Two proposed lower bounds for three attracting masses, 2, 5 and 9

In the 3D continuum (ħ = 1), three particles with masses 2, 5 and 9 have
H = p₁²/4 + p₂²/10 + p₃²/18 − 3/r₁₂ − 3/r₁₃ − 5/r₂₃.
E is the bottom of the spectrum at zero total momentum.
Test these claims.
(a) Replace each −g/r by its tangent in r², −3g/(2d) + gr²/(2d³), with g/d³ = 20mᵢmⱼ. All six modes then have frequency √320, so E ≥ 3√320 − 1.5·(1800^(1/3) + 3240^(1/3) + 22500^(1/3)).
(b) The local energy of exp(−15r₁₂/7 − 27r₁₃/11 − 225r₂₃/28) is at least its value for a large triangle, where the 1/r terms vanish and no cosine exceeds 1: E ≥ (−45/7 − 81/11 − 1125/28 − 810/77 − 675/49 − 675/77)/4.

Final and intermediate bounds are rounded outwards (lower ones down, upper ones up) unless marked otherwise, with their coefficients rounded in the safe direction. The gap comes from the printed bounds.

1. A trial state. Any state's mean energy bounds E from above. Put r₁₂ = x + y, r₁₃ = x + z, r₂₃ = y + z, with volume r₁₂r₁₃r₂₃ dx dy dz. For the weight exp(−αx − βy − γz), let Π = αβγ. In units of 1/Π³, the overlap (the integral of 1) is 2(α + β + γ)(αβ + αγ + βγ) − 4Π, and the integral of 1/r₁₂ is 2α²β² + (α + β + γ)Π. By parts, ψ = e^(−F) has ⟨p²⟩ = ⟨∇²F⟩/2. Take ψ = exp(−r₁₂ − 3r₁₃/2 − 4r₂₃).
ψ² has (α, β, γ) = (5, 10, 11), Π = 550 and overlap 2·26·215 − 4·550 = 8980. 1/r₁₂ gives 2·50² + 14300 = 19300, 1/r₁₃ gives 2·55² + 14300 = 20350 and 1/r₂₃ gives 2·110² + 14300 = 38500.
Then p₁² gives 19300 + (3/2)·20350 = 49825, p₂² gives 19300 + 4·38500 = 173300 and p₃² gives (3/2)·20350 + 4·38500 = 184525. The kinetic energy is (1/4)·49825 + 0.1·173300 + (1/18)·184525 = 1441355/36 and the net attraction is 3·19300 + 3·20350 + 5·38500 = 311450.
Multiplying the exponents by λ gives ⟨H⟩ ≤ 4.4586λ² − 34.682λ. At λ ≈ 3.889, E ≤ −34.682²/(4·4.4586) ≤ −67.44.

2. A bound that holds. Each of these momenta is conjugate to its pair's separation, and is squared using p₁ + p₂ + p₃ = 0:
k₁₂ = 5p₁/6 − p₂/6, k₁₂² = 5p₁²/6 + p₂²/6 − 5p₃²/36
k₁₃ = 0.9p₁ − p₃/10, k₁₃² = 0.9p₁² − 0.09p₂² + p₃²/10
k₂₃ = 0.6p₂ − 0.4p₃, k₂₃² = −0.24p₁² + 0.6p₂² + 0.4p₃²
The kinetic energy is at least 0.156k₁₂² + 0.173k₁₃² + 0.149k₂₃², term by term:
p₁²: (5/6)·0.156 + 0.9·0.173 − 0.24·0.149 ≤ 1/4
p₂²: (1/6)·0.156 − 0.09·0.173 + 0.6·0.149 ≤ 0.1
p₃²: −(5/36)·0.156 + 0.1·0.173 + 0.4·0.149 ≤ 1/18
As ak² − g/r ≥ −g²/(4a), E ≥ −(9/0.156 + 9/0.173 + 25/0.149)/4 ≥ −69.38.

3. The claims.
(a) comes to −29.13 (rounded down), and is false: the trial state lies at least 38.31 below it. −1/r is concave in r², so its tangents lie above it, and the number is an upper bound.
(b) comes to −21.76 (rounded down), and is false: the trial state lies at least 45.68 below it. Those exponents are half the cusp values, so −3/(2r₁₂) − 3/(2r₁₃) − 5/(2r₂₃) is left over and the local energy has no lower bound.

Result: −69.38 ≤ E ≤ −67.44. The gap is 2.9% of the trial state's total binding, 67.44.